An electron outside a charged metal sphere

The sphere has radius a = 3 and charge 1, and the electron has ℓ = 4. At height z, with the centrifugal term included, v = 0.25/z − 0.25/(z + 6) − 11.5/(z + 3)² + 1/(z + 3). In atomic units H = −½ d²/dz² + V on the continuum z > 0, with a hard wall at 0 and V = −v. Enclose E, the second level.

Bounds are rounded outwards (lower ones down, upper ones up). Gaps come from the printed numbers.

Near 0, v ≈ 0.25/z − 71/72, and far out v ≈ 1/(z + 3) − 10/(z + 3)² + 13.5/(z + 3)⁴.

Some values, each from the unrounded v:
z | z·v | V
1 | −0.254 | 0.254
4 | −0.217 | 0.0543
10 | 0.183 | −0.0183
20 | 0.492 | −0.0246
30 | 0.634 | −0.0211
40 | 0.714 | −0.0179
60 | 0.801 | −0.0134
100 | 0.877 | −0.00877
200 | 0.937 | −0.00468

Temple's E ≥ ⟨H⟩ − variance/(ρ − ⟨H⟩) needs a floor ρ under all but two levels. Counting nodes in a staircase below V gives ρ = −0.01055.

Lehmann's and Ritz's bounds from z (1 + (α − 0.25)z)exp(−αz), with a geometric sequence of α chosen afresh in each row. The moments (uncertified) are Ritz's, and the variance is that of the mixture with the highest Temple bound. Gaps are relative to the binding at the best upper bound.
functions | first α | ratio | ⟨z⟩ | ⟨v⟩ | variance | lower | upper | gap/binding | seconds, given the α
2 | 0.064 | 1.2 | 63.1 | 0.0133 | 1.4e-5 | −0.0183 | −0.0114 | 0.50 | 0.02
3 | 0.089 | 1.2 | 50.2 | 0.0156 | 2.2e-6 | −0.01425 | −0.01349 | 0.055 | 0.02
4 | 0.1 | 1.3 | 43.9 | 0.0169 | 8.1e-7 | −0.01411 | −0.01385 | 0.019 | 0.03
6 | 0.1 | 1.2 | 40.8 | 0.0175 | 3.2e-8 | −0.0139459 | −0.0139369 | 6.5e-4 | 0.04
9 | 0.1 | 1.2 | 40.8 | 0.0176 | 2.3e-9 | −0.01393775 | −0.01393707 | 4.9e-5 | 0.05
13 | 0.09 | 1.2 | 40.8 | 0.0176 | 2.6e-11 | −0.0139371149 | −0.0139371071 | 5.6e-7 | 0.07

So −0.0139371149 ≤ E ≤ −0.0139371071. Half of the variance comes from z < 32 with two functions, and from z < 1.1 with 13. The state is bound by about 379 meV, 2.2 nm above the wall on average.

Some low levels:
level | lower | upper
1 | −0.020076 | −0.020073
2 | −0.013938 | −0.013937
3 | −0.010237 | −0.010236
4 | −0.007836 | −0.007835